Raising a lower bound a few Pauli strings at a time: one N–O π bond and one N–O σ bond of nitrous acid with its O1–N–O3 angle at 80°, in a state of higher spin

Nitrous acid (HNO₂, SMILES ON=O, with its heavy atoms numbered from the left), with its O1–N–O3 angle set to 80°. Bond lengths in Å: O1–N 1.33; N–O3 1.19. We keep 4 electrons in 4 localized RHF/cc-pVDZ orbitals, and freeze the other 20. Filled in the mean field: 1 = σ(O1–N), 2 = π(N–O3). Empty: 3 = π*(N–O3), 4 = σ*(O1–N).

Here we take a higher spin than the mean field has, and keep the same orbitals and geometry.

With 3 up and 1 down electron there are 16 determinants, which fit in 4 qubits. Qubits 1 and 2 say which orbital has no up electron, as 00, 10, 01 or 11 for orbitals 1 to 4, and qubits 3 and 4 say which holds the down electron. In Pauli strings, with rounded coefficients in millihartree and without its constant or any very small terms, H is defined as this sum:
148 Z1 + 366 Z2 − 151 Z3 − 340 Z4 + 13 X1X2 + 97 Y1Y2 − 8 Z1Z2 + 2 X1X3 − 8 Z1Z3 − 12 Z2Z4 + 8 X3X4 + 16 Y3Y4 + 21 Z3Z4 + 11 X1X2Z3 − 4 X1Z2X3 − 7 X1X2Z4 − 4 X1X3Z4 − 3 X1Z3X4 + 11 Y1Y2Z3 − 23 Y1Y2Z4 + 3 Z1X2X3 − 17 Z1Z2Z3 + 3 Z1Z2Z4 − 11 Z1X3X4 − 11 Z1Y3Y4 − 17 Z1Z3Z4 + 7 Z2X3X4 + 23 Z2Y3Y4 + 3 Z2Z3Z4 + 67 X1X2X3X4 − 7 X1X2Y3Y4 + 53 X1X2Z3Z4 + 15 X1Z2X3Z4 + 13 X1Z2Z3X4 − 7 Y1Y2X3X4 + 120 Y1Y2Y3Y4 + 3 Y1Y2Z3Z4 − 13 Z1X2X3Z4 − 12 Z1X2Z3X4 − 53 Z1Z2X3X4 − 3 Z1Z2Y3Y4 − 98 Z1Z2Z3Z4

E₀ is the lowest eigenvalue of this H. Its energy is linear in the moments, the expectation values of Pauli strings. As H is real, we can take the state to be real, so that strings with an odd number of Y's have moment zero. Minimizing ⟨H⟩ over all values of the moments that meet a chosen set of necessary conditions is a semidefinite program, and gives a lower bound (the moment or sum-of-squares hierarchy, or bootstrap).

The conditions that we impose are:
- Box bounds: every moment is within ±1.
- The square O†O has ⟨O†O⟩ ≥ 0 for every real combination O of the operators in a chosen basis, so that their moment matrix ⟨A†B⟩ is positive semidefinite. The basis can hold 1 and any string on one or two qubits, times i if it has an odd number of Y's. Products follow from X² = Y² = Z² = 1, XY = iZ, YZ = iX and ZX = iY. A moment enters the program when it first appears in H or in a condition, so a larger basis can bring new unknowns. So we test a candidate on the known part of its matrix, leaving out the operators whose products with it are new moments.

This H is small enough to diagonalize, so we do that first. To make a trial state, we take the main kets of the exact lowest state, and optimize and round their amplitudes. This trial state, which we don't normalize, gives an upper bound. Its kets give the qubits in order, with Z = 1 on 0 and Z = −1 on 1.
ψ = 100|1100⟩ − 10|0011⟩ + 4|1111⟩ + 3|0110⟩ + 2|0101⟩ − |1001⟩
Its energy is U ≈ −1092.032. By the gap we mean U minus the lower bound, and by a gain or loss a rise or fall of the lower bound. We also use E₀ to judge our progress and decide when to stop.

We start with these operators in the basis:
Basis: 1, Z1, Z2, Z3, Z4, Y1Y2
The bound is then −1608.

At each step we look for single operators or small groups that would rule out the current minimizer, and shortlist them, mainly by cheap estimates that use ψ. We try each candidate by solving again, and keep the one that raises the bound most per operator. Those that we show or work through are picked afterwards: the winner, and a sample that favours large gains and violations. Choices are made before rounding, and ties or very near ties are broken arbitrarily. Gains, losses and computed bounds follow from the rounded gaps, so a very small gain or loss shows as zero. Moments, matrix entries, weights and other diagnostics are each rounded from unrounded values, so they can disagree in the last digits, or show as zero when small. Numbers are computed in floating point unless they are called proved. Proved bounds are rounded outwards, and the windows between them come from the printed numbers. By the minimizer we mean the optimal moments, taken near their analytic centre if they aren't unique.

The dual solution is a certificate: it writes ⟨H⟩ as the bound plus nonnegative terms, such as weighted squares. A term's slack is its value in ψ, so the slacks add up to the gap and show where the bound, or ψ, falls short. In a tight certificate, an operator's square can therefore have a large weight only if the operator nearly annihilates ψ. A certificate's split into squares isn't unique, so squares that we quote in different places can come from different splits.

Step 1. The gap is 516. We try 23 candidates, and show 8.
Terms with most slack, taking at most one from each block: 120(1 + ⟨Y1Y2Y3Y4⟩) has 96; 67(1 + ⟨X1X2X3X4⟩) has 54; 53(1 + ⟨X1X2Z3Z4⟩) has 53.
(a) The minimizer has ⟨Z2Y3Y4⟩ = −1 (0.08 in ψ; coefficient 23 in ⟨H⟩, counting every term with this moment), ⟨Z1Y3Y4⟩ = 1 (0.08 in ψ; coefficient −11 in ⟨H⟩) and ⟨Z1Z2⟩ = 1. For O = Z1 − Z2 − Y3Y4,
⟨O†O⟩ = 3 − 2⟨Z1Z2⟩ − 2⟨Z1Y3Y4⟩ + 2⟨Z2Y3Y4⟩ = 3.00 − 2.00 − 2.00 − 2.00 = −3.00, against 1.0 in ψ.
Adding Y3Y4 would constrain ⟨Y1Y2Y3Y4⟩, ⟨Z2Y3Y4⟩, ⟨Y3Y4⟩ and ⟨Z1Y3Y4⟩, whose box-bound terms have slack 96 + 25 + 15 + 10 = 146. It gains 54.
(b) The minimizer has ⟨Z1Z2Z4⟩ = −1 (0.98 in ψ) and ⟨Z4⟩ = 1.00. For O = Z1 − Z2 − Z1Z4,
⟨O†O⟩ = 3 − 2⟨Z1Z2⟩ − 2⟨Z4⟩ + 2⟨Z1Z2Z4⟩ = 3.00 − 2.00 − 2.00 − 2.00 = −3.00, against 1.0 in ψ.
Adding Z1Z4 would constrain ⟨Z1Z3Z4⟩ and ⟨Z1Z2Z4⟩, whose box-bound terms have slack 34 + 6 = 40. It gains 40.
Gains from other candidates: X1X2, Z1Z3 and X3X4 → 96; iY1X2 → 17; Z1Z2 → 21; Z1Z2, X3X4 and Y3Y4 → 146; X1X4 → 3; iX3Y4 and iY3X4 → 24.
We keep Y3Y4. The new certificate has Y3Y4 in the square of Y1Y2 + 0.98 Y3Y4 + 0.19 Z2 + 0.14 Z3 + …, with weight 61, and its cross terms with Y3Y4 supply all of the coefficient 23 of ⟨Z2Y3Y4⟩ in ⟨H⟩.

Step 2. The gap is 462. We try 22 candidates, and show 7.
(a) The minimizer has ⟨X1X2⟩ = −1 (−0.01 in ψ; coefficient 13 in ⟨H⟩), ⟨Y1Y2⟩ = −0.12 and ⟨Z1Z2⟩ = 1. For O = Z1 − 0.7 Z2 + 0.7 iY1X2,
⟨O†O⟩ = 1.98 − 1.4⟨Z1Z2⟩ + 1.4⟨X1X2⟩ + 0.98⟨Y1Y2⟩ = 1.98 − 1.40 − 1.40 − 0.12 = −0.94, against 0.58 in ψ.
Adding iY1X2 would constrain ⟨X1X2⟩, whose box-bound term has slack 13. It gains 111.
(b) The minimizer has ⟨Z1Z2Z4⟩ = −1 (0.98 in ψ) and ⟨Z4⟩ = 1.00. For O = Z1 − Z2 − Z1Z4,
⟨O†O⟩ = 3 − 2⟨Z1Z2⟩ − 2⟨Z4⟩ + 2⟨Z1Z2Z4⟩ = 3.00 − 2.00 − 2.00 − 2.00 = −3.00, against 1.0 in ψ.
Adding Z1Z4 would constrain ⟨Z1Z3Z4⟩ and ⟨Z1Z2Z4⟩, whose box-bound terms have slack 34 + 6 = 40. It gains 42.
Gains from other candidates: iX1Y2 → 91; Z1Z2 → 24; iY1X3 → 2; Z1Z3 → 36; iY3X4 → 102.
We keep iY1X2. To see why iY1X2 and Y1Y2 go together, note that iY1X2|1100⟩ = −Y1Y2|1100⟩. So this ket of ψ is annihilated by iY1X2 + Y1Y2. Its square averages to 0.040 in ψ, against 1.0 for iY1X2 alone. The new certificate has iY1X2 in the square of Y1Y2 + 0.9 iY1X2 + 0.04 Z1 + 0.38 + …, with weight 188, and its cross terms with iY1X2 supply all of the coefficient 13 of ⟨X1X2⟩ in ⟨H⟩.

Step 3. The gap is 351. We try 22 candidates, and show 11.
(a) The minimizer has ⟨Z1Z3Z4⟩ = 1 (−0.98 in ψ), ⟨Z4⟩ = 1.00 and ⟨Z1Z3⟩ = −0.99. For O = Z4 − Z1Z3 − 1,
⟨O†O⟩ = 3 − 2⟨Z1Z3Z4⟩ − 2⟨Z4⟩ + 2⟨Z1Z3⟩ = 3.00 − 2.00 − 2.00 − 1.98 = −2.98, against 1.0 in ψ.
Adding Z1Z3 would constrain ⟨Z1Z3Z4⟩, ⟨X1X2Z3⟩ and ⟨Z1Z2Z3⟩, whose box-bound terms have slack 34 + 11 + 0 = 45. It gains 48.
(b) For O = Z1 + Z3 − Z3Z4,
⟨O†O⟩ = 3 + 2⟨Z1Z3⟩ − 2⟨Z1Z3Z4⟩ − 2⟨Z4⟩ = 3.00 − 1.98 − 2.00 − 2.00 = −2.98, against 1.0 in ψ.
Adding Z3Z4 would constrain ⟨Z1Z3Z4⟩, ⟨X3X4⟩ and ⟨Y1Y2Z3Z4⟩, whose box-bound terms have slack 34 + 9 + 3 = 46. It gains 44.
Gains from other candidates: X1X2 → 25; X1X2, Z1Z2 and Z3Z4 → 140; X1X2, Z1Z3 and Z3Z4 → 129; Z1Z3, Z2Z4 and Z3Z4 → 67; Z1Z4 → 46; Z2Z3 and iY3X4 → 26; Z2Z4 → 7; iX3Y4 → 15; iY3X4 → 19.
We keep Z1Z3. Note that Z1Z3|1100⟩ = Z1|1100⟩. So this ket of ψ is annihilated by Z1Z3 − Z1. Its square averages to 0.049 in ψ, against 1.0 for Z1Z3 alone. The new certificate has Z1Z3 in the square of Z1Z3 − 0.64 Z1 + 0.07 iY1X2 + 0.19 + …, with weight 79, and its cross terms with Z1Z3 supply all of the coefficient 11 of ⟨X1X2Z3⟩ in ⟨H⟩.

Step 4. The gap is 303. We try 24 candidates, and show 9.
(a) The minimizer has ⟨X1X2Z3Z4⟩ = −1 (−0.01 in ψ; coefficient 53 in ⟨H⟩), ⟨X3X4⟩ = −1 (0.08 in ψ; coefficient 8 in ⟨H⟩), ⟨X1X2Z4⟩ = 1 (0.01 in ψ; coefficient −7 in ⟨H⟩), ⟨Z3⟩ = 1.00 and ⟨X1X2Y3Y4⟩ = 1. For O = X1X2 + Z3Z4 − 0.8 Z4 − 0.8 Y3Y4,
⟨O†O⟩ = 3.28 + 2⟨X1X2Z3Z4⟩ − 1.6⟨X1X2Z4⟩ − 1.6⟨X1X2Y3Y4⟩ − 1.6⟨Z3⟩ + 1.6⟨X3X4⟩ = 3.28 − 2.00 − 1.60 − 1.60 − 1.60 − 1.60 = −5.12, against 1.5 in ψ.
Adding X1X2 and Z3Z4 would constrain ⟨X1X2Z3Z4⟩, ⟨X3X4⟩, ⟨X1X2Z4⟩, ⟨X1X2Y3Y4⟩ and ⟨Y1Y2Z3Z4⟩, whose box-bound terms have slack 53 + 9 + 7 + 6 + 3 = 78. They gain 81, and separately they gain 13 and 10.
(b) The minimizer has ⟨Z1Z2Z4⟩ = −1 (0.98 in ψ), ⟨Z3Z4⟩ = 1.00 and ⟨Z1Z2Z3⟩ = 0.97. For O = Z2 − Z1Z3 + Z1Z4,
⟨O†O⟩ = 3 − 2⟨Z1Z2Z3⟩ + 2⟨Z1Z2Z4⟩ − 2⟨Z3Z4⟩ = 3.00 − 1.94 − 2.00 − 2.00 = −2.94, against 1.0 in ψ.
Adding Z1Z4 would constrain ⟨X1X2Z4⟩ and ⟨Z1Z2Z4⟩, whose box-bound terms have slack 7 + 6 = 13. It gains 12.
Gains from other candidates: X1X2, iX1Y4 and Z3Z4 → 84; Z1Z2 → 9; X1X3 → 12; Y1Y3 → 1; X3X4 → 31; iY3X4 → 27; Z3Z4 → 10.
We keep X1X2 and Z3Z4. Note that X1X2|1100⟩ = iY1X2|1100⟩. So this ket of ψ is annihilated by X1X2 − iY1X2. Its square averages to 0.045 in ψ, against 1.0 for X1X2 alone. The new certificate has X1X2 in the square of Z3 − 0.74 X1X2 + 0.64 iY1X2 − 0.45 Z3Z4 − 0.66 + …, with weight 79, and its cross terms with X1X2 supply all of the coefficient 53 of ⟨X1X2Z3Z4⟩ in ⟨H⟩.

Step 5. The gap is 222.3. We try 24 candidates, and show 10.
Terms with most slack: 67(1 + ⟨X1X2X3X4⟩) has 54; 53(1 − ⟨Z1Z2X3X4⟩) has 49; 15(1 + ⟨X1Z2X3Z4⟩) has 14.
(a) The minimizer has ⟨Z1X3X4⟩ = 1 (−0.08 in ψ; coefficient −11 in ⟨H⟩), ⟨Z2X3X4⟩ = −1 (−0.08 in ψ; coefficient 7 in ⟨H⟩) and ⟨Z1Z2⟩ = 0.96. For O = Z1 − Z2 − X3X4,
⟨O†O⟩ = 3 − 2⟨Z1Z2⟩ − 2⟨Z1X3X4⟩ + 2⟨Z2X3X4⟩ = 3.00 − 1.92 − 2.00 − 2.00 = −2.92, against 1.0 in ψ.
Adding X3X4 would constrain ⟨X1X2X3X4⟩, ⟨Z1X3X4⟩, ⟨Z2X3X4⟩ and ⟨Y1Y2X3X4⟩, whose box-bound terms have slack 54 + 12 + 6 + 6 = 78. It gains 66.7.
(b) The minimizer has ⟨Z1Z2Z4⟩ = −1 (0.98 in ψ), ⟨Z3⟩ = 1.00 and ⟨Z1Z2Z3Z4⟩ = 1. For O = Z4 + Z1Z2 − Z3Z4,
⟨O†O⟩ = 3 + 2⟨Z1Z2Z4⟩ − 2⟨Z3⟩ − 2⟨Z1Z2Z3Z4⟩ = 3.00 − 2.00 − 2.00 − 2.00 = −3.00, against 1.0 in ψ.
Adding Z1Z2 would constrain ⟨Z1Z2Z4⟩ and ⟨Z1Z2Y3Y4⟩, whose box-bound terms have slack 6 + 3 = 9. It gains 11.2.
Gains from other candidates: iX1Y2 → 4.1; X1X3 → 12.0; Y1Y3 → 1.8; iX1Y4 → 2.9; iY1X4 → 2.7; Z1Z4, Z2Z4 and X3X4 → 77.6; Z2Z3 and iY3X4 → 27.9; Z2Z4 → 8.8.
We keep X3X4. The new certificate has X3X4 in the square of X1X2 − 0.94 iY1X2 − 0.44 Z3 + 0.44 X3X4 + …, with weight 76, and its cross terms with X3X4 supply all of the coefficient 67 of ⟨X1X2X3X4⟩ in ⟨H⟩.

Step 6. The gap is 155.6. We try 23 candidates, and show 9.
Terms with most slack: 53(1 − ⟨Z1Z2X3X4⟩) has 49; the square of iY1X2 − 0.65 X1X2 + 0.53 Z3 + 0.49 Y1Y2 + … with weight 112 has 19; 15(1 + ⟨X1Z2X3Z4⟩) has 14.
(a) The minimizer has ⟨Z1Z2Z4⟩ = −1 (0.98 in ψ), ⟨X1X3⟩ = −1 (0.06 in ψ; coefficient 2 in ⟨H⟩), ⟨X1X3Z4⟩ = 1 (0.06 in ψ; coefficient −4 in ⟨H⟩), ⟨Z4⟩ = 1.00 and ⟨Z1Z2⟩ = 0.96. For O = Z1 − Z1Z4 + 0.8 iY1X3 + 0.8 Z2Z4,
⟨O†O⟩ = 3.28 − 2⟨Z4⟩ + 1.6⟨X1X3⟩ + 1.6⟨Z1Z2Z4⟩ − 1.6⟨X1X3Z4⟩ − 1.6⟨Z1Z2⟩ = 3.28 − 2.00 − 1.60 − 1.60 − 1.60 − 1.54 = −5.06, against 1.3 in ψ.
Adding iY1X3, Z1Z4 and Z2Z4 would bring in 4 new moments, and constrain ⟨Z1Z2Z4⟩, ⟨X1X3Z4⟩, ⟨Z1X2X3⟩ and ⟨X1X3⟩, whose box-bound terms have slack 6 + 4 + 3 + 2 = 15. They gain 19.8, and separately they gain 5.0, 6.1 and 10.9.
(b) The minimizer has ⟨Z3⟩ = 1 and ⟨Z1Z2Z3Z4⟩ = 1. For O = Z4 + Z1Z2 − Z3Z4,
⟨O†O⟩ = 3 + 2⟨Z1Z2Z4⟩ − 2⟨Z3⟩ − 2⟨Z1Z2Z3Z4⟩ = 3.00 − 2.00 − 2.00 − 2.00 = −3.00, against 1.0 in ψ.
Adding Z1Z2 would constrain ⟨Z1Z2X3X4⟩, ⟨Z1Z2Z4⟩ and ⟨Z1Z2Y3Y4⟩, whose box-bound terms have slack 49 + 6 + 3 = 58. It gains 66.9.
Gains from other candidates: X1X3 → 12.9; X1X3, Z1Z4 and Z2Z4 → 38.2; iY1X3 → 5.0; iX1Y4 → 6.9; Z1Z4 → 6.1; Z1Z4, X2X3 and Z2Z4 → 28.5; X2X3 → 5.0.
We keep Z1Z2. Note that Z1Z2|1100⟩ = Z3Z4|1100⟩. So this ket of ψ is annihilated by Z1Z2 − Z3Z4. Its square averages to 0 in ψ, against 1.0 for Z1Z2 alone. The new certificate has Z1Z2 in the square of X1X2 − 0.97 iY1X2 − 0.97 Z1Z2 + 0.82 Z3Z4 + 0.44 X3X4 + …, with weight 62, and its cross terms with Z1Z2 supply all of the coefficient −53 of ⟨Z1Z2X3X4⟩ in ⟨H⟩.

Step 7. The gap is 88.7. We try 22 candidates, and show 11.
Terms with most slack: 15(1 + ⟨X1Z2X3Z4⟩) has 14; 13(1 − ⟨Z1X2X3Z4⟩) has 13.
(a) The minimizer has ⟨Y1Y2Y3Y4⟩ = −0.38 (−0.20 in ψ; coefficient 120 in ⟨H⟩) and ⟨Z3⟩ = 1.00. For O = Y3Y4 − 0.9 iX3Y4 + 0.4 Y1Y2,
⟨O†O⟩ = 1.97 − 1.8⟨Z3⟩ + 0.8⟨Y1Y2Y3Y4⟩ = 1.970 − 1.800 − 0.304 = −0.134, against 0.056 in ψ.
Adding iX3Y4 would bring in the new moment ⟨Y1X2X3Y4⟩. It gains 19.6.
(b) The minimizer has ⟨X1X3⟩ = −1 (0.06 in ψ; coefficient 2 in ⟨H⟩), ⟨X1X3Z4⟩ = 1 (0.06 in ψ; coefficient −4 in ⟨H⟩) and ⟨Z4⟩ = 1.00. For O = Z4 − X1X3 − 1,
⟨O†O⟩ = 3 − 2⟨X1X3Z4⟩ − 2⟨Z4⟩ + 2⟨X1X3⟩ = 3.00 − 2.00 − 2.00 − 2.00 = −3.00, against 1.1 in ψ.
Adding X1X3 would bring in the new moments ⟨Y1Y3⟩, ⟨X1X4⟩ and ⟨X2X3⟩, and constrain ⟨X1Z2X3⟩, ⟨X1X3Z4⟩, ⟨Z1X2X3⟩ and ⟨X1X3⟩, whose box-bound terms have slack 4 + 4 + 3 + 2 = 13. It gains 12.8.
Gains from other candidates: iX1Y3 → 8.9; iY1X3, Z1Z4 and X2X3 → 25.7; X1X4 and iX1Y4 → 8.9; iX1Y4 → 6.9; Z1Z4, X2X3 and iX2Y3 → 17.8; iY2X3 → 6.6; X2X4 → 10.8; Z2Z4 → 0.1; iY3X4 → 19.6.
We keep iX3Y4. Note that iX3Y4|1100⟩ = −X3X4|1100⟩. So this ket of ψ is annihilated by iX3Y4 + X3X4. Its square averages to 0.048 in ψ, against 1.0 for iX3Y4 alone. The new certificate has iX3Y4 in the square of iX3Y4 + 0.54 X3X4 − 0.48 Y3Y4 − 0.2 Z3 + …, with weight 237.

In tables, O combines the new operators, and perhaps some already in the basis, so that its square has a negative average at the minimizer.

Step 8. The gap is 69.1. We try 20 candidates, and show 8.
The off-diagonal moments that lower the minimizer's energy most, relative to ψ, are ⟨X1Z2X3Z4⟩ = −1 (−0.06 in ψ; coefficient 15 in ⟨H⟩), ⟨Z1X2X3Z4⟩ = 1 (0.00 in ψ; coefficient −13 in ⟨H⟩), ⟨X1Z2Z3X4⟩ = −1 (−0.04 in ψ; coefficient 13 in ⟨H⟩) and ⟨Z1X2Z3X4⟩ = 1 (0.03 in ψ; coefficient −12 in ⟨H⟩).
add | O | ⟨O†O⟩ | in ψ | gain
X1X3 | Z4 − X1X3 − 1 | −3.0 | 1.1 | 12.7
iY1X3, Y1Y3, Z1Z4 | iY1X3 + 0.9 Z1 − 0.9 Z1Z4 − 0.5 Y1Y3 | −3.3 | 0.33 | 13.0
iY1X3, Z1Z4, X2X3 | Z1 − Z1Z4 + 0.8 iY1X3 + 0.8 X2X3 | −5.1 | 1.3 | 24.9
X1X4 | X1X4 + X3X4 + iX3Y4 | −3.0 | 1.1 | 8.9
X1X4, iX1Y4 | X1X4 + iX1Y4 + X3X4 + iX3Y4 | −7.9 | 0.12 | 9.0
iY1X4 | Z1Z3 + 0.7 Z3 − 0.7 iY1X4 | −0.79 | 0.56 | 2.7
X2X3 | Z1 + X2X3 − 0.6 Z2 + 0.6 X1X2 | −1.7 | 1.6 | 4.9
iX2Y3 | Z1Z3 − 0.7 Z1 + 0.7 iX2Y3 | −0.79 | 0.61 | 2.7
We keep X1X3.

Step 9. The gap is 56.4. We try 22 candidates, and show 7.
Terms with most slack: 15(1 + ⟨X1Z2X3Z4⟩) has 14; 13(1 − ⟨Z1X2X3Z4⟩) has 13.
(a) The minimizer has ⟨X1Z2X3Z4⟩ = −1 (−0.06 in ψ; coefficient 15 in ⟨H⟩), ⟨Z4⟩ = 0.98 and ⟨X1Z2X3⟩ = 0.06. For O = Z2Z4 − 0.7 Z2 + 0.7 X1X3,
⟨O†O⟩ = 1.98 − 1.4⟨Z4⟩ + 1.4⟨X1Z2X3Z4⟩ − 0.98⟨X1Z2X3⟩ = 1.98 − 1.37 − 1.40 − 0.06 = −0.85, against 0.59 in ψ.
Adding Z2Z4 would constrain ⟨X1Z2X3Z4⟩, whose box-bound term has slack 14. It gains 13.1.
(b) The minimizer has ⟨Z1X2Z3X4⟩ = 1 (0.03 in ψ; coefficient −12 in ⟨H⟩) and ⟨Z1Z2Z3⟩ = 0.98. For O = Z1Z3 − 0.7 Z2 − 0.7 X2X4,
⟨O†O⟩ = 1.98 − 1.4⟨Z1Z2Z3⟩ − 1.4⟨Z1X2Z3X4⟩ = 1.98 − 1.37 − 1.40 = −0.79, against 0.58 in ψ.
Adding X2X4 would bring in 4 new moments, and constrain ⟨Z1X2Z3X4⟩, whose box-bound term has slack 12. It gains 10.0.
Gains from other candidates: iX1Y3 → 3.1; iX1Y3, Z2Z4 and iY3X4 → 17.9; iY1X4 → 2.6; Z1Z4 and X2X3 → 12.0; Z2Z4 and iY3X4 → 16.1.
We keep Z2Z4. The new certificate has Z2Z4 in the square of Z2Z4 − 0.36 Z1Z3 − 0.23 Z2 + 0.12 X1X3 + …, with weight 65, and its cross terms with Z2Z4 supply all of the coefficient 15 of ⟨X1Z2X3Z4⟩ in ⟨H⟩.

Step 10. The gap is 43.3. We try 22 candidates, and show 10.
(a) The minimizer has ⟨Z1X2Z3X4⟩ = 1 (0.03 in ψ; coefficient −12 in ⟨H⟩) and ⟨Z1Z3Z4⟩ = −0.98. For O = Z1Z3 + 0.7 Z4 − 0.7 X2X4,
⟨O†O⟩ = 1.98 + 1.4⟨Z1Z3Z4⟩ − 1.4⟨Z1X2Z3X4⟩ = 1.98 − 1.37 − 1.40 = −0.79, against 0.57 in ψ.
Adding X2X4 would bring in 5 new moments, and constrain ⟨Z1X2Z3X4⟩, whose box-bound term has slack 11.7. It gains 10.0.
(b) The minimizer has ⟨X1Z3X4⟩ = 1 (0.04 in ψ; coefficient −3 in ⟨H⟩), ⟨Z3⟩ = 0.97 and ⟨X1X4⟩ = −0.01. For O = Z1Z3 − 0.7 Z1 − 0.7 iY1X4,
⟨O†O⟩ = 1.98 − 1.4⟨Z3⟩ − 1.4⟨X1Z3X4⟩ + 0.98⟨X1X4⟩ = 1.98 − 1.36 − 1.40 − 0.01 = −0.79, against 0.60 in ψ.
Adding iY1X4 would bring in 7 new moments, and constrain ⟨X1Z3X4⟩, whose box-bound term has slack 2.9. It gains 2.8.
Gains from other candidates: iX1Y3 → 4.7; Y1Y3 → 0.6; X1X4 → 3.0; X1X4, iY1X4 and Z2Z3 → 16.9; X1X4 and Z2Z3 → 16.4; Z1Z4 → 1.0; Z1Z4, X2X3 and iY2X3 → 13.6; iY3X4 → 3.0.
We keep X2X4. The new certificate has X2X4 in the square of Z1Z3 − 0.54 Z2 + 0.43 iY1X2 − 0.19 X2X4 + …, with weight 32, and its cross terms with X2X4 supply all of the coefficient −12 of ⟨Z1X2Z3X4⟩ in ⟨H⟩.

Step 11. The gap is 33.3. We try 23 candidates, and show 7.
Terms with most slack: 13(1 − ⟨Z1X2X3Z4⟩) has 13; 13(1 + ⟨X1Z2Z3X4⟩) has 13.
Off the diagonal, the energy is lowered most by ⟨Z1X2X3Z4⟩ = 1 (0.00 in ψ; coefficient −13 in ⟨H⟩), ⟨X1Z2Z3X4⟩ = −1 (−0.04 in ψ; coefficient 13 in ⟨H⟩) and ⟨X1Z3X4⟩ = 1 (0.04 in ψ; coefficient −3 in ⟨H⟩).
add | O | ⟨O†O⟩ | in ψ | gain
iX1Y3 | X3X4 + 0.7 iX1Y3 + 0.7 Y3Y4 | −0.81 | 0.53 | 5.5
X1X4 | Z3 − 0.7 Z4 − 0.7 X1X4 | −0.81 | 0.53 | 3.4
X1X4, iX1Y4, Z2Z3 | X1X4 + Z2Z3 + 0.6 Z4 + 0.6 iX1Y4 | −1.6 | 0.33 | 18.2
X1X4, Z2Z3 | Z2Z3 − 0.7 Z1Z3 + 0.7 X1X4 | −0.82 | 0.53 | 17.4
Z1Z4 | Z1Z4 − Z2Z4 − 0.2 X1X3 | −0.034 | 0.022 | 1.8
Z1Z4, X2X3 | Z1Z4 − 0.7 X2X3 − 0.7 Z2Z4 | −0.82 | 0.58 | 14.1
iY2X4 | Z1Z3 − X2X4 − 0.9 Z2 + 0.9 iY2X4 | −0.27 | 0.089 | 2.2
We keep X1X4 and Z2Z3.

Step 12. The gap is 15.86. We try 22 candidates, and show 6.
Terms with most slack: 13(1 − ⟨Z1X2X3Z4⟩) has 13.0.
Off the diagonal, the energy is lowered most by ⟨Z1X2X3Z4⟩ = 1 (0.00 in ψ; coefficient −13 in ⟨H⟩), ⟨Y1Y2Y3Y4⟩ = −0.209 (−0.198 in ψ; coefficient 120 in ⟨H⟩) and ⟨Y1Y2⟩ = −0.006 (0.008 in ψ; coefficient 97 in ⟨H⟩).
add | O | ⟨O†O⟩ | in ψ | gain
iX1Y3 | Z2Z3 − Z2Z4 − 0.9 X1X3 − 0.9 iX1Y3 | −0.19 | 0.044 | 1.25
iY1X3 | Z2 − X1X3 − Z2Z4 + 0.9 iY1X3 | −0.19 | 0.10 | 0.95
Y1Y3 | X1X3 − Y1Y3 + Z1Z3 + 1 | −0.10 | 0.028 | 0.06
Z1Z4, X2X3 | Z1Z4 − 0.7 Z1Z3 − 0.7 X2X3 | −0.80 | 0.58 | 11.54
Z1Z4, X2X3, iY2X3 | Z1Z4 − X2X3 + 0.6 iY2X3 − 0.6 Z2Z4 | −1.6 | 0.34 | 13.31
iX2Y4 | Z1Z3 − X2X4 − 0.9 Z1 − 0.9 iX2Y4 | −0.16 | 0.081 | 1.04
We keep Z1Z4 and X2X3.

Step 13. The gap is 4.32. We try 14 candidates, and show 6.
Off the diagonal, the energy is lowered most by ⟨Z1X2X3Z4⟩ = 0.14 (0.00 in ψ; coefficient −13 in ⟨H⟩), ⟨Y1Y2Y3Y4⟩ = −0.212 (−0.198 in ψ; coefficient 120 in ⟨H⟩) and ⟨Y1Y2⟩ = −0.008 (0.008 in ψ; coefficient 97 in ⟨H⟩).
add | O | ⟨O†O⟩ | in ψ | gain
iX1Y3 | X1X3 − Z2Z3 + Z2Z4 + 0.9 iX1Y3 | −0.22 | 0.047 | 1.84
iY1X3 | Z2 − X1X3 − Z2Z4 + 0.9 iY1X3 | −0.23 | 0.10 | 1.87
Y1Y3 | X1X3 − Y1Y3 + Z1Z3 + 1 | −0.15 | 0.028 | 0.48
iX1Y4 | X1X4 + Z2Z3 − Z2Z4 + 0.9 iX1Y4 | −0.29 | 0.060 | 2.05
iY1X4 | X1X4 + Z2Z3 − 0.9 Z2 − 0.9 iY1X4 | −0.26 | 0.11 | 1.78
iY3X4 | Y3Y4 − 0.9 iX3Y4 − 0.9 iY3X4 − 0.8 X3X4 + 0.4 Y1Y2 + 0.1 Z1Z2 | −0.032 | 0.0062 | 1.58
We keep iX1Y4. The new certificate has iX1Y4 in the square of X1X4 + 0.98 iX1Y4 − 0.31 Z1Z4 + 0.31 Z1 + …, with weight 66.

Step 14. The gap is 2.269. We try 14 candidates, and show 7.
Terms with most slack: the square of X1X4 + 0.95 iX1Y4 − 0.88 Z2Z4 + 0.55 iX3Y4 + … with weight 27 has 1.1.
Off the diagonal, the energy is lowered most by ⟨Z1X2Z3X4⟩ = 0.11 (0.03 in ψ; coefficient −12 in ⟨H⟩), ⟨Y1Y2⟩ = −0.003 (0.008 in ψ; coefficient 97 in ⟨H⟩), ⟨Y1Y2Y3Y4⟩ = −0.206 (−0.198 in ψ; coefficient 120 in ⟨H⟩) and ⟨Z1X2X3Z4⟩ = 0.07 (0.00 in ψ; coefficient −13 in ⟨H⟩).
add | O | ⟨O†O⟩ | in ψ | gain
iX1Y3 | Z2Z4 + 0.9 X1X3 − 0.9 Z2Z3 + 0.8 iX1Y3 | −0.12 | 0.038 | 1.200
Y1Y3 | X1X3 − Y1Y3 + Z1Z3 + 1 | −0.10 | 0.028 | 0.133
iY1X4 | X1X4 + 0.5 iX1Y4 − 0.5 iY1X4 + 0.2 X2X3 | −0.0079 | 0.0044 | 0.806
Y1Y4 | iX1Y4 + Y1Y4 + 0.9 X1X2 + 0.9 Y1Y2 + 0.2 X2X3 | −0.092 | 0.012 | 1.323
iY2X3 | X2X3 − 0.9 Z1Z4 − 0.9 iY2X3 + 0.8 Z2Z4 + 0.2 X1X4 | −0.074 | 0.022 | 0.647
iX2Y4 | Z1Z3 − Z1Z4 − 0.9 X2X4 − 0.8 iX2Y4 | −0.14 | 0.026 | 0.985
iY2X4 | Z1Z3 − 0.9 Z1Z4 − 0.9 X2X4 + 0.9 iY2X4 | −0.14 | 0.023 | 1.282
We keep Y1Y4.

Step 15. The gap is 0.946. We try 12 candidates, and show 6.
Terms with most slack: the square of Z1Z3 − 0.93 Z2Z4 − 0.62 iY1X2 − 0.57 Y1Y2 + … with weight 47 has 0.60.
add | O | ⟨O†O⟩ | in ψ | gain
iX1Y3 | Z2Z3 − Z2Z4 − 0.9 X1X3 − 0.8 iX1Y3 | −0.11 | 0.038 | 0.716
iY1X3 | Z1Z2 + Z2Z4 + 0.9 X1X3 − 0.8 iY1X3 | −0.10 | 0.039 | 0.716
Y1Y3 | iY1X2 + Y1Y2 + 0.8 Y1Y3 − 0.7 X1X3 + 0.2 Y3Y4 | −0.045 | 0.017 | 0.105
iX2Y4 | Z1Z3 + Z3Z4 − 0.9 X2X4 − 0.9 iX2Y4 | −0.14 | 0.028 | 0.716
iY2X4 | Z1Z3 − Z2Z3 − 0.9 X2X4 + 0.9 iY2X4 | −0.16 | 0.017 | 0.716
Y2Y4 | iX3Y4 − Y3Y4 + 0.8 X2X4 − 0.8 Y2Y4 − 0.2 Y1Y2 | −0.035 | 0.014 | 0.051
We keep iX1Y3.

With 18 operators added, the bound is −1092.262 and the gap is 0.230. We stop here, because little is left to gain in this way.

Putting every allowed operator into the basis would leave a gap of 0.230.

To see which of the first 14 choices still matter, we take each out of the final basis in turn:
operators | gain when added | loss if removed now
Y3Y4 | 54 | 113.5
iY1X2 | 111 | 22.32
Z1Z3 | 48 | 11.77
X1X2, Z3Z4 | 81 | 65.3
X3X4 | 66.7 | 58.2
Z1Z2 | 66.9 | 55.4
iX3Y4 | 19.6 | 7.24
X1X3 | 12.7 | 15.20
Z2Z4 | 13.1 | 14.62
X2X4 | 10.0 | 11.78
X1X4, Z2Z3 | 17.4 | 13.59
Z1Z4, X2X3 | 11.54 | 13.77
iX1Y4 | 2.05 | 1.914
Y1Y4 | 1.323 | 0.839

The sum-of-squares certificate for the conditions that we chose, rounded to rational numbers and verified in exact arithmetic, proves E₀ ≥ −1092.262. These are some of its main squares:
weight | operator | slack
204 | iY1X2 + 0.77 Y1Y2 − 0.26 X1X2 + 0.25 Y3Y4 + … | 0.106
129 | iX1Y4 + 0.65 X1X4 + 0.36 Y1Y4 − 0.25 Z1Z4 + … | 0.018
116 | iX3Y4 + 0.64 X3X4 − 0.39 Y3Y4 − 0.19 Y1Y2 + … | 0.032
39 | Z1Z3 − 0.66 iX1Y3 − 0.64 X1X3 − 0.35 Z2Z3 + … | 0.022
30 | Z3Z4 − 0.9 Z1Z2 + 0.67 X1X2 + 0.67 Y1Y2 + … | 0.018
16 | iX1Y3 + 0.99 X1X3 − 0.6 Z2 + 0.59 Z1 + … | 0.019

With the trial state, we have proved −1092.262 ≤ E₀ ≤ −1092.031, a window of 0.231. Our earlier diagonalization gave E₀ ≈ −1092.2618, so the lower bound is off by 0.0002 and the upper by 0.2308.